Four particles of charge −1 and two of charge 3 in a parabolic dot, at coupling 0.083

In the 3D continuum and in oscillator units, H = Σ (pᵢ² + rᵢ²)/2 + 0.083Σ qᵢqⱼ/rᵢⱼ, with each pair counted once, q = −1 for four particles and q = 3 for two, and no exchange symmetry imposed. Bound the lowest energy E.

Final and intermediate bounds are rounded outwards (lower ones down, upper ones up). Gaps come from the printed numbers.

1. Hall and Post's identity. Σ pᵢ² = ((Σ pᵢ)² + Σ (pᵢ − pⱼ)²)/6, and the same holds for positions. A pair has r = rᵢⱼ, −i∇ = (pᵢ − pⱼ)/2 and g = 3qᵢqⱼ times the coupling. H is the centre of mass, at 3/2, plus 1/3 of a sum over pairs of h = −∇² + r²/4 + g/r, with g = 0.249 for six −− pairs, 2.241 for one ++ pair and −0.747 for eight +− pairs. Replacing each h by its lowest level bounds E from below. That is an s level, so only s levels count here. At g = 0 the first two are 3/2 and 7/2. In the first, ⟨1/r⟩ = √(2/π), which is between 0.79788 and 0.79789, ⟨r⟩ is twice that, and 1/r has the variance 1 − 2/π < 0.3634.

2. Shared kinetic energy and Bazley. An attraction can take a share t of the kinetic energy, which makes a hydrogen atom at −g²/(4t) and leaves an oscillator scaled by √(1 − t). By Cauchy–Schwarz, a repulsion lifts the lowest level by at least g/⟨r⟩, up to the next s level (Bazley).
g = 0.249: h ≥ 1.5 + min(0.249/(2·0.79789), 2) ≥ 1.65603
g = 2.241: h ≥ 1.5 + min(2.241/(2·0.79789), 2) ≥ 2.90432
g = −0.747: h ≥ 1.5·√0.6 − 0.747²/(4·0.4) ≥ 0.81313
So E ≥ 3/2 + 2·1.65603 + (1/3)·2.90432 + (8/3)·0.81313 ≥ 7.9485.

3. Temple's inequality. In the ground state at g = 0, h has the mean 3/2 + g√(2/π) and the variance g²(1 − 2/π). If the mean is below the second s level, the lowest is at least mean − variance/(second − mean). A repulsion only raises levels, and for an attraction, Weyl's inequality bounds the second s level by the oscillator's second plus the atom's first.
g = 0.249: the second s level is at least 3.5, and the mean is between 1.69867 and 1.69868, so h ≥ 1.69867 − 0.3634·0.249²/(3.5 − 1.69868) ≥ 1.68616.
g = 2.241: the second s level is at least 3.5, and the mean is between 3.28805 and 3.28806, so h ≥ 3.28805 − 0.3634·2.241²/(3.5 − 3.28806) ≥ −5.32300, and step 2's value stays.
g = −0.747: the second s level is at least 3.5·√0.74 − 0.747²/(4·0.26) ≥ 2.474, and the mean is between 0.90398 and 0.90399, so h ≥ 0.90398 − 0.3634·0.747²/(2.474 − 0.90399) ≥ 0.77482, and step 2's value stays.
So E ≥ 3/2 + 2·1.68616 + (1/3)·2.90432 + (8/3)·0.81313 ≥ 8.0087.

4. A squeezed Gaussian. Any state's mean energy bounds E from above. Take the ground state without charges, and multiply the variance of each relative (Jacobi) mode by some u, which makes its energy 0.75(u + 1/u). A pair whose variance is multiplied by s has ⟨1/r⟩ = √(2/π)/√s. A like pair has its group's factor. The variance of a +− pair comes from each particle's offset from its group's centre, with the share (n − 1)/(2n) for a group of n, and the rest from the centres' separation. Take u = 0.97 for the three modes within the negative charges, 1.04 for the mode within the positive charges and 0.83 for the motion of one sign against the other. A +− pair's variance is then multiplied by (3/8)·0.97 + (1/4)·1.04 + (3/8)·0.83 = 0.935.
The relative oscillators give 0.75·(3·(0.97 + 1/0.97) + 1.04 + 1/1.04 + 0.83 + 1/0.83) ≤ 7.52936, and the charges 0.083·√(2/π)·(6/√0.97 + 9/√1.04 − 24/√0.935) ≤ −0.65581. So E ≤ 3/2 + 7.52936 − 0.65581 ≤ 8.3736.

Result: 8.0087 ≤ E ≤ 8.3736. Relative to the attraction in the free ground state, 8·0.249·√(2/π) ≈ 1.59, the gaps are 26.7% (shared kinetic energy and Bazley) and 22.9% (Temple). So the charges lower the energy from 9.

Second case. H = Σ (pᵢ² + rᵢ²)/2 + 0.11Σ qᵢqⱼ/rᵢⱼ, with each pair counted once, q = −1 for four particles and q = 3 for two, and no exchange symmetry imposed.

1. Hall and Post's identity. H is the centre of mass, at 3/2, plus 1/3 of a sum over pairs of h = −∇² + r²/4 + g/r, with g = 0.33 for six −− pairs, 2.97 for one ++ pair and −0.99 for eight +− pairs.

2. Shared kinetic energy and Bazley.
g = 0.33: h ≥ 1.5 + min(0.33/(2·0.79789), 2) ≥ 1.7067
g = 2.97: h ≥ 1.5 + min(2.97/(2·0.79789), 2) ≥ 3.3611
g = −0.99: h ≥ 1.5·√0.5 − 0.99²/(4·0.5) ≥ 0.5706
So E ≥ 3/2 + 2·1.7067 + (1/3)·3.3611 + (8/3)·0.5706 ≥ 7.555.

3. Temple's inequality.
g = 0.33: the second s level is at least 3.5, and the mean is between 1.7633 and 1.7634, so h ≥ 1.7633 − 0.3634·0.33²/(3.5 − 1.7634) ≥ 1.7405.
g = 2.97: the second s level is at least 3.5, and the mean is between 3.8697 and 3.8698, which is too weak for Temple's inequality, so step 2's value stays.
g = −0.99: the second s level is at least 3.5·√0.66 − 0.99²/(4·0.34) ≥ 2.122, and the mean is between 0.7100 and 0.7101, so h ≥ 0.7100 − 0.3634·0.99²/(2.122 − 0.7101) ≥ 0.4577, and step 2's value stays.
So E ≥ 3/2 + 2·1.7405 + (1/3)·3.3611 + (8/3)·0.5706 ≥ 7.622.

4. A squeezed Gaussian. Take u = 0.96 for the three modes within the negative charges, 1.05 for the mode within the positive charges and 0.8 for the motion of one sign against the other. A +− pair's variance is then multiplied by (3/8)·0.96 + (1/4)·1.05 + (3/8)·0.8 = 0.9225.
The relative oscillators give 0.75·(3·(0.96 + 1/0.96) + 1.05 + 1/1.05 + 0.8 + 1/0.8) ≤ 7.5431, and the charges 0.11·√(2/π)·(6/√0.96 + 9/√1.05 − 24/√0.9225) ≤ −0.8847. So E ≤ 3/2 + 7.5431 − 0.8847 ≤ 8.159.

Result: 7.622 ≤ E ≤ 8.159. Relative to the attraction in the free ground state, 8·0.33·√(2/π) ≈ 2.11, the gaps are 28.6% (shared kinetic energy and Bazley) and 25.5% (Temple). So the charges lower the energy from 9.

Third case. H = Σ (pᵢ² + rᵢ²)/2 + 0.16Σ qᵢqⱼ/rᵢⱼ, with each pair counted once, q = −1 for four particles and q = 3 for two, and no exchange symmetry imposed.

1. Hall and Post's identity. H is the centre of mass, at 3/2, plus 1/3 of a sum over pairs of h = −∇² + r²/4 + g/r, with g = 0.48 for six −− pairs, 4.32 for one ++ pair and −1.44 for eight +− pairs.

2. Shared kinetic energy and Bazley.
g = 0.48: h ≥ 1.5 + min(0.48/(2·0.79789), 2) ≥ 1.8007
g = 4.32: h ≥ 1.5 + min(4.32/(2·0.79789), 2) = 3.5
g = −1.44: h ≥ 1.5·√0.36 − 1.44²/(4·0.64) = 0.09
So E ≥ 3/2 + 2·1.8007 + (1/3)·3.5 + (8/3)·0.09 ≥ 6.508.

3. Temple's inequality.
g = 0.48: the second s level is at least 3.5, and the mean is between 1.8829 and 1.8830, so h ≥ 1.8829 − 0.3634·0.48²/(3.5 − 1.8830) ≥ 1.8311.
g = 4.32: the second s level is at least 3.5, and the mean is between 4.9468 and 4.9469, which is too weak for Temple's inequality, so step 2's value stays.
g = −1.44: the second s level is at least 3.5·√0.53 − 1.44²/(4·0.47) ≥ 1.445, and the mean is between 0.3510 and 0.3511, so h ≥ 0.3510 − 0.3634·1.44²/(1.445 − 0.3511) ≥ −0.3379, and step 2's value stays.
So E ≥ 3/2 + 2·1.8311 + (1/3)·3.5 + (8/3)·0.09 ≥ 6.568.

4. A squeezed Gaussian. Take u = 0.95 for the three modes within the negative charges, 1.1 for the mode within the positive charges and 0.73 for the motion of one sign against the other. A +− pair's variance is then multiplied by (3/8)·0.95 + (1/4)·1.1 + (3/8)·0.73 = 0.905.
The relative oscillators give 0.75·(3·(0.95 + 1/0.95) + 1.1 + 1/1.1 + 0.73 + 1/0.73) ≤ 7.5877, and the charges 0.16·√(2/π)·(6/√0.95 + 9/√1.1 − 24/√0.905) ≤ −1.3393. So E ≤ 3/2 + 7.5877 − 1.3393 ≤ 7.749.

Result: 6.568 ≤ E ≤ 7.749. Relative to the attraction in the free ground state, 8·0.48·√(2/π) ≈ 3.06, the gaps are 40.6% (shared kinetic energy and Bazley) and 38.6% (Temple). So the charges lower the energy from 9.